Choosing moments to bound the energy of a seven-site cluster with 15 bonds in the attractive Hubbard model

The seven sites have one orbital each, and the 15 bonds are 1–2–…–7, 1–4, 1–6, 1–7, 2–4, 2–5, 2–7, 3–6, 3–7 and 4–7. The Hamiltonian is H = −t Σ hᵢⱼ + U Σ nᵢ↑nᵢ↓, where hᵢⱼ = Σσ (c†ᵢσ cⱼσ + h.c.) hops along a bond. Here t = 1 and U = −6, so energies are in units of t.

E₀ is the lowest energy of this finite lattice model with four electrons. Which of 11 families of constraints raise a lower bound on it most cheaply?

Bounds are rounded outwards (lower ones down, upper ones up), and in the table of candidates, shares between 1.5% and 2% are rounded down. Unless stated otherwise, gaps and percentages come from the printed numbers.

The one-electron levels are −4.389, −0.447, −0.275, 0, 1, 1.341 and 2.769, so four free electrons close a shell below a gap of 0.172, at a total of −9.67. With the interaction, the best determinant found gives E₀ ≤ −15.7794, and a Lanczos vector of spin 0 over 441 determinants gives E₀ ≤ −16.8004. Their difference, 1.0210, serves as the correlation energy.

A ground state makes the matrix ⟨A†B⟩ positive semidefinite for A, B in any list of operators, and has ⟨A†(Σnᵢ − 4)⟩ = 0, so the least ⟨H⟩ under these conditions is a lower bound. The first list has 1, cᵢσ, nᵢ, nᵢ↑nᵢ↓, cᵢ↑cᵢ↓, the spins Sᵢ and their adjoints. Averaging over spin rotations and the four permutations of the sites that preserve H leaves 92 unknown moments, and the bound is −21.6707, which up to rounding is the free value plus U for two pairs. No state has the optimal moments found. They make site 5 empty, single and double with probabilities p₀ = 0.576, p₁ = 0.000 and p₂ = 0.424, for which Cauchy–Schwarz limits √(⟨h₂₅⟩² + ⟨h₄₅⟩² + ⟨h₅₆⟩²) to √(8p₁)(√p₀ + √p₂) = 0.00, yet they have √(1.281² + 1.281² + 0.671²) = 1.93.

At site 5 the equations of motion are
  [c₅↑, H] = −c₂↑ − c₄↑ − c₆↑ − 6n₅↓c₅↑,
  [n₅↓c₅↑, H] = −6n₅↓c₅↑ − (n₅↓c₂↑ − S⁻₅c₂↓ + c†₂↓c₅↑c₅↓) − (n₅↓c₄↑ − S⁻₅c₄↓ + c†₄↓c₅↑c₅↓) − (n₅↓c₆↑ − S⁻₅c₆↓ + c†₆↓c₅↑c₅↓).
They suggest some of these 11 candidates, each taken together with adjoints, spin-rotated images and i ↔ j:
- Hubbard operators: nᵢ↓cᵢ↑ on the 7 sites
- hops: Σσ c†ᵢσ cⱼσ on the 15 bonds
- spin-flip hops: c†ᵢ↑cⱼ↓ on the 15 bonds
- spin-dressed electrons: Sᶻᵢcⱼ↑ + S⁻ᵢcⱼ↓ on the 15 bonds
- charge-dressed electrons: nᵢcⱼ↑ on the 15 bonds
- pair-dressed holes: c†ⱼ↓cᵢ↑cᵢ↓ on the 15 bonds
- spin twists: Sᵢ×Sⱼ on the 15 bonds
- assisted hops: Σσ (nᵢ,−σ − ½)c†ᵢσ cⱼσ on the 15 bonds
- distant spin dressings: Sᶻᵢcₖ↑ + S⁻ᵢcₖ↓ on the 6 pairs i, k two bonds apart
- distant charge dressings: nᵢcₖ↑ on the 6 pairs i, k two bonds apart
- two-site density matrices: ρ ⪰ 0 on the 15 bonds

Each round tries every candidate left. The table gives the share of the remaining gap that it closes, and in brackets the moments that it adds. Of those that close at least 2% and a third of the round's largest share, the best per added moment is kept. A row ends when its family is kept. We stop after six rounds. Figures for sets whose bounds aren't printed use unrounded values.

candidate | round 1 | round 2 | round 3 | round 4 | round 5 | round 6
Hubbard operators | 84% (34)
hops | 48% (155) | 0% (140) | 0% (138) | 3% (119) | 1% (78) | 0.1% (56)
spin-flip hops | 52% (124) | 0% (109) | 0% (90) | 4% (90) | 1% (78) | <0.1% (56)
spin-dressed electrons | 55% (214) | 12% (228) | 14% (285) | 11% (350) | 43% (286) | 50% (355)
charge-dressed electrons | 0.4% (199) | 35% (213) | 37% (299) | 33% (281)
pair-dressed holes | 0% (190) | 12% (233) | 15% (300) | 21% (389) | 80% (411)
spin twists | 0% (37) | 0% (37) | 0% (37) | 0.1% (37) | 0.1% (37) | 0% (37)
assisted hops | 62% (458) | 3% (431) | 1.6% (431) | 6% (411) | 1% (373) | <0.1% (313)
distant spin dressings | 6% (61) | 26% (73)
distant charge dressings | 0% (60) | 22% (72) | 27% (95)
two-site density matrices | 51% (23) | 4% (0) | 3% (0) | 7% (0) | 1.6% (0) | 0.1% (0)

round | added | moments | largest block | seconds for the kept set | E₀ ≥ | gap/correlation energy
1 | Hubbard operators | 126 | 10 | 0.07 | −17.5798 | 76%
2 | distant spin dressings | 199 | 17 | 0.1 | −17.3767 | 56%
3 | distant charge dressings | 294 | 24 | 0.2 | −17.2215 | 41%
4 | charge-dressed electrons | 575 | 34 | 0.5 | −17.0813 | 28%
5 | pair-dressed holes | 986 | 49 | 1.4 | −16.8555 | 5.4%
6 | spin-dressed electrons | 1341 | 64 | 4.2 | −16.8281 | 2.7%

The charge-dressed electrons work together with the Hubbard operators: they raise the bound by 0.021 in round 1, but by 0.273 in round 2. Once the Hubbard operators are in, the gain from assisted hops falls from 3.003 to 0.026. Leaving one family out of the final set multiplies its gap by 1.44 (Hubbard operators), 1.71 (distant spin dressings), 1.59 (distant charge dressings), 8.3 (charge-dressed electrons), 5.8 (pair-dressed holes) and 1.99 (spin-dressed electrons).

Here are some uncertified moments of the optima found, beside the symmetry-averaged trial state's. Spin correlations are left out where the energy needn't fix them yet.

moment | round 1 | round 2 | round 6 | trial state
⟨n₁⟩ | 0.427 | 0.387 | 0.382 | 0.372
⟨n₂⟩ | 0.593 | 0.620 | 0.547 | 0.553
⟨n₅⟩ | 0.629 | 0.594 | 0.761 | 0.741
⟨n₆⟩ | 0.701 | 0.782 | 0.866 | 0.898
⟨n₇⟩ | 0.629 | 0.611 | 0.515 | 0.511
⟨n₁↑n₁↓⟩ | 0.147 | 0.128 | 0.124 | 0.119
⟨n₂↑n₂↓⟩ | 0.215 | 0.228 | 0.181 | 0.183
⟨n₅↑n₅↓⟩ | 0.274 | 0.257 | 0.337 | 0.327
⟨n₆↑n₆↓⟩ | 0.300 | 0.342 | 0.375 | 0.390
⟨n₇↑n₇↓⟩ | 0.233 | 0.223 | 0.163 | 0.160
⟨h₁₂⟩ | 0.539 | 0.506 | 0.489 | 0.488
⟨h₁₆⟩ | 0.486 | 0.463 | 0.440 | 0.440
⟨h₁₇⟩ | 0.635 | 0.628 | 0.610 | 0.602
⟨h₂₄⟩ | 0.696 | 0.780 | 0.807 | 0.809
⟨h₂₅⟩ | 0.540 | 0.516 | 0.461 | 0.455
⟨S₁·S₂⟩ | – | – | −0.021 | −0.021
⟨S₁·S₆⟩ | – | – | −0.017 | −0.017
⟨S₁·S₇⟩ | – | – | −0.030 | −0.029
⟨S₂·S₄⟩ | – | – | −0.045 | −0.045

The mean occupations per one-electron orbital, each rounded on its own, are:

level | round 1 | round 2 | round 6 | trial state
−4.389 | 1.910 | 1.869 | 1.810 | 1.811
−0.447 | 0.718 | 0.756 | 0.780 | 0.770
−0.275 | 0.644 | 0.706 | 0.828 | 0.841
0.000 | 0.315 | 0.243 | 0.219 | 0.207
1.000 | 0.245 | 0.230 | 0.143 | 0.149
1.341 | 0.151 | 0.146 | 0.109 | 0.108
2.769 | 0.016 | 0.050 | 0.111 | 0.114

With the multipliers checked in interval arithmetic, the families kept give −16.8281 ≤ E₀ ≤ −16.8004. For other values of U, here is the bracket with the first list and Hubbard operators, and the share of it that one more family closes.

U | −8 | −2 | 1 | 2 | 4 | 8 | 16
E₀ ≤ | −19.898 | −11.547 | −9.207 | −8.882 | −8.402 | −7.813 | −7.287
E₀ ≥ | −20.734 | −11.927 | −9.387 | −9.256 | −9.050 | −8.728 | −8.312
hops | 0% | 0% | 0.4% | 0.1% | 0% | 0% | 0%
spin-flip hops | 0% | 0% | 0% | 0% | 0% | 0% | <0.1%
spin-dressed electrons | 13% | 20% | 78% | 78% | 76% | 71% | 67%
charge-dressed electrons | 40% | 35% | 44% | 40% | 38% | 37% | 37%
pair-dressed holes | 16% | 15% | 22% | 16% | 15% | 14% | 13%
spin twists | 0% | 0% | 0% | 0% | 0% | 0% | 0%
assisted hops | 8% | 1% | 6% | 6% | 7% | 8% | 10%
distant spin dressings | 22% | 38% | 74% | 73% | 72% | 71% | 66%
distant charge dressings | 21% | 34% | 42% | 38% | 33% | 30% | 26%
two-site density matrices | 8% | 5% | 14% | 18% | 22% | 22% | 21%